Four particles with a Gaussian well in one dimension: the lowest level of each permutation symmetry

Four particles of equal mass move in the one-dimensional continuum at zero total momentum, with H = Σpᵢ²/2m + Σv(rᵢⱼ) over 6 pairs and v(r) = −20 exp(−r²). Units are ħ = m = 1. Functions of their positions are sorted by Young diagrams, from the symmetric [4] to the antisymmetric [1,1,1,1]. Bound the bottom E of the spectrum for each diagram. Which orderings follow?

Bounds and ranges are rounded outwards (lower ends down, upper ends up). Gaps come from the printed numbers.

Pairs. At zero total momentum H is the sum over pairs of ap² + v with a = 2/4 (Hall–Post), so an even pair is above that operator's lowest even level, and an odd pair above its lowest odd one (0 if there is none). These are at least −17.03 and −11.49. On average, even pairs outnumber odd ones by the diagram's content, Σ(column − row).
Stars. H is also half the sum, over each choice of a central particle, of the others moving independently around it in ap² + v with a = 1/3 (Lévy-Leblond). They must fill its levels as if each column of the diagram were one kind of fermion. Let Fₙ be the sum of the lowest n, and F′ₙ the same for particles that must vanish at the centre, which see each odd level twice. A column of length n then contributes [(4 − n)Fₙ + nF′ₙ₋₁]/2. The lowest states are at or above −17.55, −12.90, −8.81 and −5.33.
diagram | content | even, odd pairs | pairs: E ≥ | star sum | stars: E ≥
[4] | 6 | 6, 0 | −102.2 | 6 F₁ | −105.3
[3,1] | 2 | 4, 2 | −91.1 | F₂ + F′₁ + 3 F₁ | −96.0
[2,2] | 0 | 3, 3 | −85.6 | 2 F₂ + 2 F′₁ | −86.7
[2,1,1] | −2 | 2, 4 | −80.1 | 0.5 F₃ + 1.5 F′₂ + 1.5 F₁ | −84.7
[1,1,1,1] | −6 | 0, 6 | −69.0 | 2 F′₃ | −62.3
Stars beat pairs for [1,1,1,1].

Upper bounds come from one determinant for each column, a product that has exactly that symmetry because the columns fill nested sets of oscillator orbitals, the lowest being exp(−r²/2s). With Q quanta, their internal kinetic energy is (Q + 1.5)/2s, and their potential energy is a sum of Talmi integrals Iₖ, the means of v in the densities r²ᵏ exp(−r²/2s). As v is concave in r², any tangent α + λr² lies above it, and that solvable problem bounds E from the same side (envelope theory). The gap to the best lower bound is relative to the size of the lower bound.
diagram | Q | ⟨V⟩ | s | E ≤ | envelope: E ≤ | gap
[4] | 0 | 6I₀ | 0.0894 | −102.1 | −101.4 | 0.098%
[3,1] | 1 | 4I₀ + 2I₁ | 0.0947 | −90.9 | −89.4 | 0.22%
[2,2] | 2 | (11/4)I₀ + (5/2)I₁ + (3/4)I₂ | 0.0994 | −80.2 | −77.8 | 6.3%
[2,1,1] | 3 | (15/8)I₀ + (33/8)I₁ − (15/8)I₂ + (15/8)I₃ | 0.108 | −70.6 | −66.6 | 12%
[1,1,1,1] | 6 | (475/64)I₁ − (159/16)I₂ + (465/32)I₃ − (175/16)I₄ + (315/64)I₅ | 0.133 | −44.3 | −35.2 | 29%

What follows. The bounds order 10 of the 10 pairs of diagrams, through chains of these steps: [4] is below [3,1]; [3,1] is below [2,2]; [2,2] is below [2,1,1]; [2,1,1] is below [1,1,1,1]. The step from [4] to [3,1] costs between 11.00 and 11.30.